Frustration among 13 commuting Pauli strings on six qubits

Each site has a spin ½ with Pauli matrices X, Y, Z, and a string is a product of these. Using the relations among its commuting terms, find the lowest eigenvalue E₀ of
  (a) H = −3X₅Z₆ − 2Z₁X₂Z₃ − 3X₁Z₂X₄ − 4Y₁Y₂X₅ − 4Y₁Y₃Z₄ − 3Z₃X₄X₅ − 4Z₃X₄Z₆ + 5Z₁Z₂Y₃Y₄ + 4X₁Z₂Z₃X₅ + 3X₁X₃Z₅X₆ − 4X₁X₃Y₅Y₆ − 3Z₁Y₄Y₅X₆ − 2X₂Z₄Y₅Y₆
  (b) H = 4Y₅Z₆ + 3Z₁X₂Z₄ − 3Y₁Y₂Y₅ − 2Y₂Z₃Y₄ + 5X₃Z₄Y₅ + 4X₃Z₄Z₆ − 5X₁X₂Y₃Y₄ − 4Z₁X₂X₃Y₅ + 3X₁Z₂Z₄Z₆ − 3Y₁Z₃Y₄Y₅ + 4Y₂Y₃X₄Y₅ + 2Z₂X₄Z₅X₆ − 2Z₂X₄X₅Y₆
  (c) H = −3Y₅Y₆ + 2X₁X₂Z₃ − Z₁Z₂Z₄ − Y₁Y₂Y₅ + 2Y₁Y₂Y₆ + 2Y₂Y₃Y₄ + 3Z₃Z₄Y₅ − 2Z₃Z₄Y₆ − 2Z₁Z₂Z₃Y₅ − 2Z₁Z₂Z₃Y₆ − 2Y₁Y₃Y₄Y₅ + 2X₁Y₄X₅Z₆ − 3X₁Y₄Z₅X₆

(a) Give each string the sign that H favours: g₁ = X₅Z₆, g₂ = Z₁X₂Z₃, g₃ = X₁Z₂X₄, g₄ = Y₁Y₂X₅, g₅ = Y₁Y₃Z₄, g₆ = Z₃X₄X₅, g₇ = Z₃X₄Z₆, g₈ = −Z₁Z₂Y₃Y₄, g₉ = −X₁Z₂Z₃X₅, g₁₀ = −X₁X₃Z₅X₆, g₁₁ = X₁X₃Y₅Y₆, g₁₂ = Z₁Y₄Y₅X₆, g₁₃ = X₂Z₄Y₅Y₆. With the projectors uₖ = (1 − gₖ)/2,
  H = −44 + 6u₁ + 4u₂ + 6u₃ + 8u₄ + 8u₅ + 6u₆ + 8u₇ + 10u₈ + 8u₉ + 6u₁₀ + 8u₁₁ + 6u₁₂ + 4u₁₃.

Where a product is −1, at least one factor is −1. Among the frustrated products are
  g₁g₁₀g₁₁ = (−X₁X₃Y₅Y₆)(X₁X₃Y₅Y₆) = −1, so u₁ + u₁₀ + u₁₁ ≥ 1
  g₂g₄g₉ = (X₁Z₂Z₃X₅)(−X₁Z₂Z₃X₅) = −1, so u₂ + u₄ + u₉ ≥ 1
  g₃g₅g₈ = (Z₁Z₂Y₃Y₄)(−Z₁Z₂Y₃Y₄) = −1, so u₃ + u₅ + u₈ ≥ 1
  g₃g₆g₉ = (X₁Z₂Z₃X₅)(−X₁Z₂Z₃X₅) = −1, so u₃ + u₆ + u₉ ≥ 1
With weights 6, 4, 2 and 4 they add up to 6u₁ + 4u₂ + 6u₃ + 4u₄ + 2u₅ + 4u₆ + 2u₈ + 8u₉ + 6u₁₀ + 6u₁₁ ≥ 16. No coefficient exceeds H's, so E₀ ≥ −44 + 16 = −28.

The strings g₁, g₂, g₃, g₄, g₅ and g₁₀ are independent, so some state has g₁ = g₄ = g₅ = 1, g₂ = g₃ = g₁₀ = −1. In it
  g₆ = g₂g₃g₄ = 1
  g₇ = g₁g₂g₃g₄ = 1
  g₈ = −g₃g₅ = 1
  g₉ = −g₂g₄ = 1
  g₁₁ = −g₁g₁₀ = 1
  g₁₂ = −g₂g₃g₄g₅g₁₀ = 1
  g₁₃ = g₁g₂g₅g₁₀ = 1
It pays for g₂, g₃ and g₁₀, and has energy −44 + 4 + 6 + 6 = −28. The bounds meet, so E₀ = −28.

(b) Let g₁ = −Y₅Z₆, g₂ = −Z₁X₂Z₄, g₃ = Y₁Y₂Y₅, g₄ = Y₂Z₃Y₄, g₅ = −X₃Z₄Y₅, g₆ = −X₃Z₄Z₆, g₇ = X₁X₂Y₃Y₄, g₈ = Z₁X₂X₃Y₅, g₉ = −X₁Z₂Z₄Z₆, g₁₀ = Y₁Z₃Y₄Y₅, g₁₁ = −Y₂Y₃X₄Y₅, g₁₂ = −Z₂X₄Z₅X₆, g₁₃ = Z₂X₄X₅Y₆. Then
  H = −44 + 8u₁ + 6u₂ + 6u₃ + 4u₄ + 10u₅ + 8u₆ + 10u₇ + 8u₈ + 6u₉ + 6u₁₀ + 8u₁₁ + 4u₁₂ + 4u₁₃.

Among the frustrated products are
  g₁g₅g₆ = (X₃Z₄Z₆)(−X₃Z₄Z₆) = −1, so u₁ + u₅ + u₆ ≥ 1
  g₁g₁₂g₁₃ = (−Z₂X₄X₅Y₆)(Z₂X₄X₅Y₆) = −1, so u₁ + u₁₂ + u₁₃ ≥ 1
  g₄g₅g₁₁ = (Y₂Y₃X₄Y₅)(−Y₂Y₃X₄Y₅) = −1, so u₄ + u₅ + u₁₁ ≥ 1
  g₇g₈g₁₀ = (−Y₁Z₃Y₄Y₅)(Y₁Z₃Y₄Y₅) = −1, so u₇ + u₈ + u₁₀ ≥ 1
With weights 6, 2, 4 and 6 they add up to 8u₁ + 4u₄ + 10u₅ + 6u₆ + 6u₇ + 6u₈ + 6u₁₀ + 4u₁₁ + 2u₁₂ + 2u₁₃ ≥ 18, so E₀ ≥ −44 + 18 = −26.

The strings g₁, g₂, g₃, g₄, g₅ and g₁₂ are independent, so some state has g₁ = g₄ = −1, g₂ = g₃ = g₅ = g₁₂ = 1. In it
  g₆ = −g₁g₅ = 1
  g₇ = −g₂g₃g₄g₅ = 1
  g₈ = g₂g₅ = 1
  g₉ = −g₁g₂g₃ = 1
  g₁₀ = g₃g₄ = −1
  g₁₁ = −g₄g₅ = 1
  g₁₃ = −g₁g₁₂ = 1
It pays for g₁, g₄ and g₁₀, and has energy −44 + 8 + 4 + 6 = −26. The bounds meet, so E₀ = −26.

(c) Let g₁ = Y₅Y₆, g₂ = −X₁X₂Z₃, g₃ = Z₁Z₂Z₄, g₄ = Y₁Y₂Y₅, g₅ = −Y₁Y₂Y₆, g₆ = −Y₂Y₃Y₄, g₇ = −Z₃Z₄Y₅, g₈ = Z₃Z₄Y₆, g₉ = Z₁Z₂Z₃Y₅, g₁₀ = Z₁Z₂Z₃Y₆, g₁₁ = Y₁Y₃Y₄Y₅, g₁₂ = −X₁Y₄X₅Z₆, g₁₃ = X₁Y₄Z₅X₆. Then
  H = −27 + 6u₁ + 4u₂ + 2u₃ + 2u₄ + 4u₅ + 4u₆ + 6u₇ + 4u₈ + 4u₉ + 4u₁₀ + 4u₁₁ + 4u₁₂ + 6u₁₃.

Among the frustrated products are
  g₁g₇g₈ = (−Z₃Z₄Y₆)(Z₃Z₄Y₆) = −1, so u₁ + u₇ + u₈ ≥ 1
  g₁g₁₂g₁₃ = (−X₁Y₄Z₅X₆)(X₁Y₄Z₅X₆) = −1, so u₁ + u₁₂ + u₁₃ ≥ 1
  g₂g₅g₁₀ = (−Z₁Z₂Z₃Y₆)(Z₁Z₂Z₃Y₆) = −1, so u₂ + u₅ + u₁₀ ≥ 1
  g₃g₇g₉ = (−Z₁Z₂Z₃Y₅)(Z₁Z₂Z₃Y₅) = −1, so u₃ + u₇ + u₉ ≥ 1
  g₄g₆g₁₁ = (−Y₁Y₃Y₄Y₅)(Y₁Y₃Y₄Y₅) = −1, so u₄ + u₆ + u₁₁ ≥ 1
  g₂g₆g₉g₁₁ = (X₁Z₂X₃Y₄)(Z₁Z₂Z₃Y₅)(Y₁Y₃Y₄Y₅) = (−Y₁Y₃Y₄Y₅)(Y₁Y₃Y₄Y₅) = −1, so u₂ + u₆ + u₉ + u₁₁ ≥ 1
  g₇g₈g₉g₁₀ = (−Y₅Y₆)(Z₁Z₂Z₃Y₅)(Z₁Z₂Z₃Y₆) = (−Z₁Z₂Z₃Y₆)(Z₁Z₂Z₃Y₆) = −1, so u₇ + u₈ + u₉ + u₁₀ ≥ 1
  g₅g₆g₁₁g₁₂g₁₃ = (Y₁Y₃Y₄Y₆)(Y₁Y₃Y₄Y₅)(−X₁Y₄X₅Z₆)(X₁Y₄Z₅X₆) = (Y₅Y₆)(−X₁Y₄X₅Z₆)(X₁Y₄Z₅X₆) = (−X₁Y₄Z₅X₆)(X₁Y₄Z₅X₆) = −1, so u₅ + u₆ + u₁₁ + u₁₂ + u₁₃ ≥ 1
With weights 3, 3, 3, 2, 2, 1, 1 and 1 they add up to 6u₁ + 4u₂ + 2u₃ + 2u₄ + 4u₅ + 4u₆ + 6u₇ + 4u₈ + 4u₉ + 4u₁₀ + 4u₁₁ + 4u₁₂ + 4u₁₃ ≥ 16, so E₀ ≥ −27 + 16 = −11.

The strings g₁, g₂, g₃, g₄, g₆ and g₁₂ are independent, so some state has g₁ = g₃ = g₆ = 1, g₂ = g₄ = g₁₂ = −1. In it
  g₅ = −g₁g₄ = 1
  g₇ = −g₂g₃g₄ = −1
  g₈ = g₁g₂g₃g₄ = 1
  g₉ = g₂g₄ = 1
  g₁₀ = g₁g₂g₄ = 1
  g₁₁ = −g₄g₆ = 1
  g₁₃ = −g₁g₁₂ = 1
It pays for g₂, g₄, g₇ and g₁₂, and has energy −27 + 4 + 2 + 6 + 4 = −11. The bounds meet, so E₀ = −11.